Choosing moments to bound the energy of a seven-site cluster with 11 bonds in the extended Hubbard model

The seven sites have one orbital each, and the 11 bonds are 1–2–…–7, 1–4, 1–5, 2–6, 3–5 and 5–7. The Hamiltonian is H = −t Σ hᵢⱼ + U Σ nᵢ↑nᵢ↓ + V Σ (nᵢ − 1)(nⱼ − 1), where hᵢⱼ = Σσ (c†ᵢσ cⱼσ + h.c.) hops along a bond. Here t = −1, U = 12 and V = 2 on the bonds, so energies are in units of |t|.

E₀ is the lowest energy of this finite lattice model with eight electrons. Which of nine families of constraints raise a lower bound on it most?

Bounds are rounded outwards (lower ones down, upper ones up). Unless stated otherwise, gaps and percentages come from the printed numbers.

The one-electron levels are −2.510, −1.369, −1.125, 0, 0.540, 1.160 and 3.305, so eight free electrons close a shell below a gap of 0.540, at a total of −10.01. With the interaction, the best determinant found, which breaks spin symmetry with |n↑ − n↓| up to 0.95, gives E₀ ≤ 8.329, and a Lanczos vector of spin 0 over 1225 determinants gives E₀ ≤ 7.130. Their difference, 1.199, serves as the correlation energy.

A ground state makes the matrix ⟨A†B⟩ positive semidefinite for A, B in any list of operators, and has ⟨A†(Σnᵢ − 8)⟩ = 0, so the least ⟨H⟩ under these conditions is a lower bound. The first list has 1, cᵢσ, nᵢ, nᵢ↑nᵢ↓, cᵢ↑cᵢ↓, the spins Sᵢ and their adjoints. Averaging over spin rotations and the symmetry (1↔3) leaves 123 unknown moments, and the bound is 0.952. No state has the optimal moments found. They make site 7 empty, single and double with probabilities p₀ = 0.000, p₁ = 0.984 and p₂ = 0.016, for which Cauchy–Schwarz limits √(⟨h₅₇⟩² + ⟨h₆₇⟩²) to √(8p₁)(√p₀ + √p₂) = 0.35, yet they have √(1.199² + 1.333²) = 1.79.

At site 1 the equations of motion are
  [c₁↑, H] = c₂↑ + c₄↑ + c₅↑ + 12n₁↓c₁↑ + φc₁↑,
  [n₁↓c₁↑, H] = 12n₁↓c₁↑ + φn₁↓c₁↑ + (n₁↓c₂↑ − S⁻₁c₂↓ + c†₂↓c₁↑c₁↓) + (n₁↓c₄↑ − S⁻₁c₄↓ + c†₄↓c₁↑c₁↓) + (n₁↓c₅↑ − S⁻₁c₅↓ + c†₅↓c₁↑c₁↓),
where φ = 2(n₂ − 1) + 2(n₄ − 1) + 2(n₅ − 1) is the potential of the other sites.
They suggest some of these nine candidates, each taken together with adjoints, spin-rotated images and i ↔ j:
- Hubbard operators: nᵢ↓cᵢ↑ on the 7 sites
- bond hops: c†ᵢσ cⱼσ′ on the 11 bonds
- bond pairs: cᵢσ cⱼσ′ on the 11 bonds
- spin-dressed electrons: Sᶻᵢcⱼ↑ + S⁻ᵢcⱼ↓ on the 11 bonds
- pair-dressed holes: c†ⱼ↓cᵢ↑cᵢ↓ on the 11 bonds
- spin-dressed Hubbard operators: Sᶻᵢ(nⱼ↓ − ½)cⱼ↑ + S⁻ᵢ(nⱼ↑ − ½)cⱼ↓ on the 11 bonds
- distant spin dressings: Sᶻᵢcₖ↑ + S⁻ᵢcₖ↓ on the 10 pairs i, k two bonds apart
- two-site density matrices: ρ ⪰ 0 on the 11 bonds
- stationarity conditions: ⟨[H, A†B]⟩ = 0, true of any eigenstate, for A and B of the form cᵢ↑ or nᵢ↓cᵢ↑

Each round tries every candidate left. The table gives the share of the remaining gap that it closes, and the best is kept. A row ends when its family is kept. We stop after six rounds. Figures for sets whose bounds aren't printed use unrounded values.

candidate | round 1 | round 2 | round 3 | round 4 | round 5 | round 6
Hubbard operators | 55% | 21% | 26%
bond hops | 61%
bond pairs | 29% | 17% | 16% | 11% | 7% | 6%
spin-dressed electrons | 0% | 25%
pair-dressed holes | 29% | 5% | 12% | 13% | 9% | 8%
spin-dressed Hubbard operators | 0% | 0% | 5% | 12% | 26%
distant spin dressings | 0% | 3% | 3% | 10% | 17% | 17%
two-site density matrices | 44% | 16% | 19% | 27%
stationarity conditions | 0% | 1% | 0.2% | 0.1% | 0.3% | 1%

round | added | moments | largest block | seconds for the kept set | E₀ ≥ | gap/correlation energy
1 | bond hops | 345 | 28 | 0.09 | 4.724 | 201%
2 | spin-dressed electrons | 496 | 28 | 0.2 | 5.326 | 150%
3 | Hubbard operators | 577 | 28 | 0.2 | 5.802 | 111%
4 | two-site density matrices | 577 | 28 | 0.3 | 6.164 | 81%
5 | spin-dressed Hubbard operators | 909 | 44 | 0.5 | 6.414 | 60%
6 | distant spin dressings | 1399 | 59 | 1.4 | 6.537 | 49%

The spin-dressed electrons work together with the bond hops: they raise the bound by under 0.001 in round 1, but by 0.602 in round 2. Once the bond hops are in, the gain from Hubbard operators falls from 3.372 to 0.508. Leaving one family out of the final set multiplies its gap by 1.24 (bond hops), 1.56 (spin-dressed electrons), 2.2 (Hubbard operators), 1.80 (two-site density matrices), 1.35 (spin-dressed Hubbard operators) and 1.21 (distant spin dressings).

Here are some uncertified moments of the optima found, beside the symmetry-averaged trial state's. Some spin correlations are left out.

moment | round 1 | round 2 | round 6 | trial state
⟨n₁⟩ | 1.139 | 1.134 | 1.095 | 1.075
⟨n₂⟩ | 1.118 | 1.145 | 1.097 | 1.035
⟨n₄⟩ | 1.146 | 1.149 | 1.171 | 1.181
⟨n₅⟩ | 1.170 | 1.165 | 1.251 | 1.313
⟨n₆⟩ | 1.155 | 1.144 | 1.151 | 1.168
⟨n₁↑n₁↓⟩ | 0.154 | 0.148 | 0.126 | 0.100
⟨n₂↑n₂↓⟩ | 0.138 | 0.158 | 0.131 | 0.050
⟨n₄↑n₄↓⟩ | 0.156 | 0.161 | 0.198 | 0.203
⟨n₅↑n₅↓⟩ | 0.189 | 0.184 | 0.290 | 0.346
⟨n₆↑n₆↓⟩ | 0.170 | 0.162 | 0.183 | 0.193
⟨h₁₂⟩ | −0.810 | −0.658 | −0.511 | −0.400
⟨h₁₄⟩ | −0.745 | −0.682 | −0.654 | −0.632
⟨h₁₅⟩ | −0.649 | −0.526 | −0.521 | −0.483
⟨h₂₆⟩ | −0.746 | −0.650 | −0.582 | −0.288
⟨h₄₅⟩ | −0.575 | −0.583 | −0.782 | −0.745
⟨S₁·S₂⟩ | – | −0.193 | −0.170 | −0.437
⟨S₁·S₄⟩ | – | −0.234 | −0.245 | −0.307
⟨S₁·S₅⟩ | – | −0.091 | −0.084 | −0.097
⟨S₂·S₆⟩ | – | −0.210 | −0.141 | −0.033

The mean occupations per one-electron orbital, each rounded on its own, are:

level | round 1 | round 2 | round 6 | trial state
−2.510 | 1.958 | 1.847 | 1.855 | 1.740
−1.369 | 1.618 | 1.669 | 1.763 | 1.794
−1.125 | 1.801 | 1.695 | 1.680 | 1.637
0.000 | 1.130 | 1.158 | 1.013 | 1.000
0.540 | 0.961 | 0.960 | 0.901 | 1.017
1.160 | 0.500 | 0.475 | 0.511 | 0.488
3.305 | 0.032 | 0.195 | 0.278 | 0.323

With the multipliers checked in interval arithmetic, the families kept give 6.537 ≤ E₀ ≤ 7.130. For other values of V, here is the bracket with the first list and Hubbard operators, and the share of it that one more family closes.

V | 0 | 1.5 | 3 | 6 | 12
E₀ ≤ | 7.436 | 7.219 | 6.917 | −1.595 | −36.784
E₀ ≥ | 6.211 | 4.843 | 3.160 | −5.856 | −43.283
bond hops | 1% | 29% | 37% | 80% | 48%
bond pairs | 0% | 0% | 0% | 11% | 50%
spin-dressed electrons | 57% | 30% | 17% | 8% | 5%
pair-dressed holes | 2% | 2% | 3% | 11% | 20%
spin-dressed Hubbard operators | 20% | 8% | 4% | 4% | 4%
distant spin dressings | 47% | 24% | 13% | 4% | 2%
two-site density matrices | 18% | 42% | 38% | 35% | 68%
stationarity conditions | 1% | 0% | 0% | 0% | 0%